Two strictly correlated dipoles in a row of two model atoms

On a continuous line, the density ρ is a sum of normalized peaks, with weights 1.1 for exp(−2|x|) and 0.9 for exp(−|x − 2|). Pairs at distance d repel with w = 1/d³. V is the least mean repulsion of any plan, a joint distribution of the two positions with density ρ.

Bounds on the repulsion are rounded outwards (lower ones down, upper ones up). Gaps come from the printed numbers.

Let N(x) be the mean number to the left of x. For falling, convex w, Seidl's plan is optimal (Colombo, De Pascale and Di Marino): draw t uniformly from (0, 1), and put the dipoles where N(x) = t and t + 1. It keeps the count in every interval as steady as whole numbers allow. Here the dipoles' territories meet at x = 0.50.

To bound its energy, cut t into K equal slices. Since w is convex, a pair's mean repulsion in a slice is at least w at its mean distance (Jensen), and at most the chord of w there, drawn across all distances that the positions' ranges allow (w at the least, if they are unbounded). For K = 5, with the chords from unrounded positions:
t | ranges of the positions | mean positions | repulsion ≥ | ≤
0 to 0.2 | −∞ to −0.60, 0.50 to 1.03 | −1.181, 0.745 | 0.139 | 0.749
0.2 to 0.4 | −0.60 to −0.22, 1.03 to 1.66 | −0.39, 1.35 | 0.189 | 0.304
0.4 to 0.6 | −0.22 to −0.01, 1.66 to 2.14 | −0.109, 1.906 | 0.122 | 0.146
0.6 to 0.8 | −0.01 to 0.19, 2.14 to 2.82 | 0.086, 2.439 | 0.076 | 0.094
0.8 to 1 | 0.19 to 0.50, 2.82 to ∞ | 0.34, 3.82 | 0.023 | 0.081

Averaging over the slices, with the last upper bound standing for V in gap/V:
K | V ≥ | V ≤ | gap/V | time
1 | 0.081 | no bound | – | <0.01 s
2 | 0.102 | 2.388 | 1915% | <0.01 s
5 | 0.1098 | 0.2748 | 138% | 0.01 s
20 | 0.1182 | 0.1279 | 8.1% | 0.04 s
100 | 0.11925 | 0.11974 | 0.41% | 0.1 s
500 | 0.1193190 | 0.1193464 | 0.023% | 0.8 s

The dual certificate is the Kantorovich potential u, whose slope at x is the leftward force from the other dipole when one is at x. With u(−∞) = 0, uncertified and from unrounded positions:
x | ρ | N(x) | the other | u′ | u
−2 | 0.028 | 0.018 | 0.5 | 0.072 | 0.062
−1.5 | 0.068 | 0.041 | 0.6 | 0.157 | 0.117
−1 | 0.17 | 0.097 | 0.7 | 0.339 | 0.236
−0.5 | 0.44 | 0.239 | 1.2 | 0.398 | 0.440
0 | 1.2 | 0.611 | 2.2 | 0.137 | 0.570
0.5 | 0.51 | 0.998 | 7.5 | 0.001 | 0.597
1 | 0.31 | 1.191 | −0.6 | −0.433 | 0.443
1.5 | 0.33 | 1.346 | −0.3 | −0.284 | 0.260
2 | 0.47 | 1.540 | −0.1 | −0.165 | 0.151
2.5 | 0.28 | 1.723 | 0.1 | −0.091 | 0.088
3 | 0.17 | 1.833 | 0.2 | −0.051 | 0.054
3.5 | 0.10 | 1.899 | 0.3 | −0.030 | 0.034
4 | 0.061 | 1.939 | 0.4 | −0.018 | 0.022
4.5 | 0.037 | 1.963 | 0.4 | −0.011 | 0.015
5 | 0.022 | 1.978 | 0.5 | −0.007 | 0.011
5.5 | 0.014 | 1.986 | 0.5 | −0.005 | 0.008

Moving the peaks, with their shapes fixed (K = 200):
centres | V ≥ | V ≤
0, 1 | 0.33296 | 0.33317
0, 1.5 | 0.19728 | 0.19745
0, 3 | 0.05006 | 0.05019
0, 4 | 0.025555 | 0.025652